The best order of 5 unequal ions in a linear harmonic trap

5 classical particles move on the x axis: 3 of kind A (charge q = 2, trap energy 0.5x²), 1 of kind B (charge q = 3, trap energy x²) and 1 of kind C (charge q = 4, trap energy 2x²). A pair at distance r adds qq′/r. Find the order in the ground state, and enclose its energy E₀.

Bounds, including the cost of other orders, are rounded outwards (lower ones down, upper ones up), and the closest rival's energy down and its slack up. Percentages come from the printed bounds.

Clusters first. Write each trap energy as kx²/2. The k total 9, so Lagrange's identity bounds the trap energy below by Σ_pairs kk′r²/18, and each pair can be minimized alone.
pair | number | energy | best r | minimum
AA | 3 | (1/18)r² + 4/r | 3.302 | 1.8171
AB | 3 | (1/9)r² + 6/r | 3 | 3.0000
AC | 3 | (2/9)r² + 8/r | 2.621 | 4.5789
BC | 1 | (4/9)r² + 12/r | 2.381 | 7.5595
So E₀ ≥ 35.74. The sum of a triple's three such pair energies has the minimum (certified as below) AAA 6.082 (×1), ABA 8.378 (×3), ACA 11.339 (×3), ACB 15.829 (×3). Each pair lies in 3 triples, and dividing the total by 3 gives E₀ ≥ 37.57. The 5 clusters of 4, divided by 3, give 40.31.

In a fixed order each pair energy is convex in x′ − x, so it lies above its tangent at trial positions, a constant force qq′/r². The particles then decouple. With G the net force on one from the others, minimizing kx²/2 − Gx gives E ≥ E_trial − Σ (kx − G)²/(2k) for that whole order. Take AACBA at −3.3, −1.8, −0.2, 1.5, 3.1. For each later particle, a row gives the distance, the pair energy and the force on that particle.
A₁ | 1.5, 2.667, 1.778 | 3.1, 2.581, 0.832 | 4.8, 1.25, 0.26 | 6.4, 0.625, 0.098
A₂ | 1.6, 5, 3.125 | 3.3, 1.818, 0.551 | 4.9, 0.816, 0.167
C₃ | 1.7, 7.059, 4.152 | 3.3, 2.424, 0.735
B₄ | 1.6, 3.75, 2.344
particle | G | kx | slack
A₁ | −2.968 | −3.3 | 0.055
A₂ | −2.065 | −1.8 | 0.035
C₃ | −0.93 | −0.8 | 0.0021
B₄ | 2.619 | 3 | 0.036
A₅ | 3.344 | 3.1 | 0.030
The rows' pair energies sum to 7.123 + 7.634 + 9.483 + 3.75, and the trap adds 14.200. The minimum for AACBA is therefore in [42.03, 42.19].

trial for AACBA | lower | upper | gap/E₀
equal spacing 1.6 from −3.3, matched to the equilibrium | 41.70 | 42.30 | 1.4%
equilibrium rounded to 0.1 | 42.03 | 42.19 | 0.38%
equilibrium rounded to 0.01 | 42.1605 | 42.1629 | 0.0057%
equilibrium rounded to 0.001 | 42.1625154 | 42.1625215 | 1.4×10⁻⁵%
Measured from the final upper bound, the cluster bounds leave 15%, 11% and 4.4%.

The closest rival, AABCA, taken at −3.4, −2, −0.6, 1, 2.9, has the unbalanced forces 0.08, −0.076, −0.151, −0.226, 0.073, so it can't go below its energy less its slack, 42.991 − 0.021 = 42.97. Certifying all 10 orders (up to reflection) at their equilibria, in interval arithmetic, took 0.02 s.
rank | order | spacings | E, at least
1 | AACBA | 1.41, 1.60, 1.69, 1.67 | 42.1625204
2 | AABCA | 1.38, 1.39, 1.60, 1.93 | 42.983
3 | AACAB | 1.41, 1.59, 1.47, 1.38 | 43.71
4 | ABACA | 1.62, 1.28, 1.39, 1.92 | 43.75
5 | AAACB | 1.35, 1.18, 1.44, 1.83 | 43.97
6 | ACAAB | 1.91, 1.37, 1.10, 1.32 | 45.43
7 | AAABC | 1.33, 1.15, 1.26, 1.56 | 46.49
8 | AABAC | 1.35, 1.36, 1.23, 1.35 | 46.70
9 | ABAAC | 1.60, 1.24, 1.05, 1.33 | 47.59
10 | BAAAC | 1.29, 1.06, 1.04, 1.31 | 49.36
The first equilibrium's energy is at most 42.1625205. So 42.1625204 ≤ E₀ ≤ 42.1625205, and the ground state is AACBA. Any inequivalent order costs at least 0.82 more, about 1.9% of E₀.